A one-dimensional cluster A₄B₂ with contact forces

The real line holds four bosons A of mass 1 and two bosons B of mass 3. H = Σpᵢ²/2mᵢ + Σgᵢⱼδ(xᵢ − xⱼ) over 15 pairs (ħ = 1), where g(AA) = 0, g(AB) = −1 and g(BB) = −4. Is A₄B₂ stable, and where is the bottom E of its spectrum?

Decimal bounds, including those on the margin of stability, are rounded outwards (lower ones down, upper ones up). Percentages come from the printed bounds.

A pair of reduced mass μ has the cusp exp(−κ|x|), with κ = −μg: κ(AA) = 0 × 1/2 = 0, κ(AB) = 1 × 3/4 = 3/4 and κ(BB) = 4 × 3/2 = 6. So AB is bound at −½ × 3/4 × 1 = −3/8 and B₂ is bound at −½ × 6 × 4 = −12.

Hall–Post: the internal kinetic energy is the sum of the pairs' relative ones with weights (mᵢ + mⱼ)/10, and each weight divides that pair's energy. That gives E ≥ −8 × (3/8)/(2/5) − 12/(3/5) = −55/2 = −27.5000.

Barta: E is at least the least Hψ/ψ of any positive ψ. The product ψ of the 15 cusps cancels every δ, and decays in each gap at the rate a = Σκ of the pairs spanning it. With vᵢ = −∂ᵢ ln ψ/mᵢ, the nine orderings up to reflection have
ordering | a | v | Hψ/ψ = −Σ½mv² | probability
AAAABB | 3/2, 3, 9/2, 6, 9 | −3/2, −3/2, −3/2, −3/2, −1, 3 | −39/2 | 108/1237
AAABAB | 3/2, 3, 9/2, 9, 9 | −3/2, −3/2, −3/2, −3/2, 0, 3 | −81/4 | 72/1237
AAABBA | 3/2, 3, 9/2, 9, 3/2 | −3/2, −3/2, −3/2, −3/2, 5/2, 3/2 | −69/4 | 432/1237
AABAAB | 3/2, 3, 9, 9, 9 | −3/2, −3/2, −2, 0, 0, 3 | −87/4 | 36/1237
AABABA | 3/2, 3, 9, 9, 3/2 | −3/2, −3/2, −2, 0, 5/2, 3/2 | −75/4 | 216/1237
AABBAA | 3/2, 3, 9, 3, 3/2 | −3/2, −3/2, −2, 2, 3/2, 3/2 | −33/2 | 324/1237
ABAAAB | 3/2, 9, 9, 9, 9 | −3/2, −5/2, 0, 0, 0, 3 | −24 | 12/1237
ABAABA | 3/2, 9, 9, 9, 3/2 | −3/2, −5/2, 0, 0, 5/2, 3/2 | −21 | 36/1237
BAAAAB | 9, 9, 9, 9, 9 | −3, 0, 0, 0, 0, 3 | −27 | 1/1237
The least value, in BAAAAB, proves E ≥ −27. The probabilities go as 1/Πa, halved for AABBAA, ABAABA and BAAAAB with no separate mirror image, and averaging gives E ≤ −18.

The v need not be a gradient. Squaring ∂ᵢ + mᵢvᵢ proves E ≥ −max Σ½mv² whenever the separation speeds of two neighbours, before and after their exchange, add up to at least −2g: 0 for AA, 2 for AB and 8 for BB. The optimum rounds to this, with v reversed and negated in mirror images.
ordering | v | Σ½mv²
AAAABB | −1.36, −1.36, −1.36, −1.36, −1.1, 2.9 | 18.1292
AAABAB | −1.46, −1.46, −1.46, −1.45, 0.29, 2.8 | 18.1532
AAABBA | −1.56, −1.56, −1.56, −1.55, 2.45, 1.94 | 18.1397
AABAAB | −1.56, −1.56, −1.79, 0.2, 0.2, 2.69 | 18.1339
AABABA | −1.65, −1.65, −1.89, 0.1, 2.35, 1.86 | 18.0992
AABBAA | −1.75, −1.75, −2, 2, 1.75, 1.75 | 18.125
ABAAAB | −1.66, −2.12, 0.11, 0.11, 0.11, 2.58 | 18.12215
ABAABA | −1.77, −2.24, 0, 0, 2.24, 1.77 | 18.1857
BAAAAB | −2.46, 0, 0, 0, 0, 2.46 | 18.1548
In AAABBA, for instance, AA has 2 × 0 = 0, AB has 0.01 + 1.99 = 2 with AABABA, BB has 2 × 4 = 8 and BA has −0.51 + 2.51 = 2 with AAABAB. Hence E ≥ −18.1857.

For an upper bound, let the rate in a gap depend freely on the two groups that it separates: a = 1.7 for A–A₃B₂, 8.8 for B–A₄B, 3.3 for A₂–A₂B₂, 9 for AB–A₃B, 5.9 for B₂–A₄, 4.7 for A₃–AB₂ and 9.1 for A₂B–A₂B.
ordering | probability | v | Σ½mv² | contacts Σga
AAAABB | 0.1001 | −1.7, −1.6, −1.4, −1.2, −29/30, 44/15 | 18.73 | −5.9 − 35.2 = −41.1
AAABAB | 0.0656 | −1.7, −1.6, −1.4, −43/30, 0.2, 44/15 | 19.71 | −4.7 − 9 − 8.8 = −22.5
AAABBA | 0.3398 | −1.7, −1.6, −1.4, −43/30, 73/30, 1.7 | 17.11 | −4.7 − 36 − 1.7 = −42.4
AABAAB | 0.0339 | −1.7, −1.6, −29/15, 0.1, 0.2, 44/15 | 21.26 | −3.3 − 9.1 − 8.8 = −21.2
AABABA | 0.1755 | −1.7, −1.6, −29/15, 0.1, 73/30, 1.7 | 18.66 | −3.3 − 9.1 − 9 − 1.7 = −23.1
AABBAA | 0.2393 | −1.7, −1.6, −29/15, 29/15, 1.6, 1.7 | 16.66 | −3.3 − 36.4 − 3.3 = −43
ABAAAB | 0.0124 | −1.7, −73/30, −0.1, 0.1, 0.2, 44/15 | 23.26 | −1.7 − 9 − 8.8 = −19.5
ABAABA | 0.0322 | −1.7, −73/30, −0.1, 0.1, 73/30, 1.7 | 20.66 | −1.7 − 9 − 9 − 1.7 = −21.4
BAAAAB | 0.0012 | −44/15, −0.2, −0.1, 0.1, 0.2, 44/15 | 25.86 | −8.8 − 8.8 = −17.6
The unrounded entries give E ≤ −18.0594, and sums of 3, 8 and 24 such functions, which lack in–out correlation between identical particles, give −18.0667, −18.0724 and −18.0748 (0.95 s).

Against E ≤ −18.0748, relative gaps are 52% for Hall–Post, 49% for Barta and 0.31% for the unrounded v, whose bound is −18.1304 (30 ms). Uncertified, the optimum's multipliers (and the trial state) give probability 0.328 (0.338) to AAABBA, 0.216 (0.236) to AABBAA and 0.170 (0.175) to AABABA, the trial state's three likeliest orderings, while ⟨δ⟩ is 0.80 (0.83) for AA, 1.45 (1.44) for AB and 6.16 (6.15) for BB.

The same bound on the fragments gives thresholds of at least −16.5786 for A + A₃B₂, at least −15.0382 for A₂ + A₂B₂, at least −13.5112 for A₃ + AB₂, −12 for B₂ + A₄, at least −1.5611 for B + A₄B, at least −1.5332 for AB + A₃B and at least −1.5242 for A₂B + A₂B. So A₄B₂ is stable, by at least 1.4962, or about 8.3% of |E|.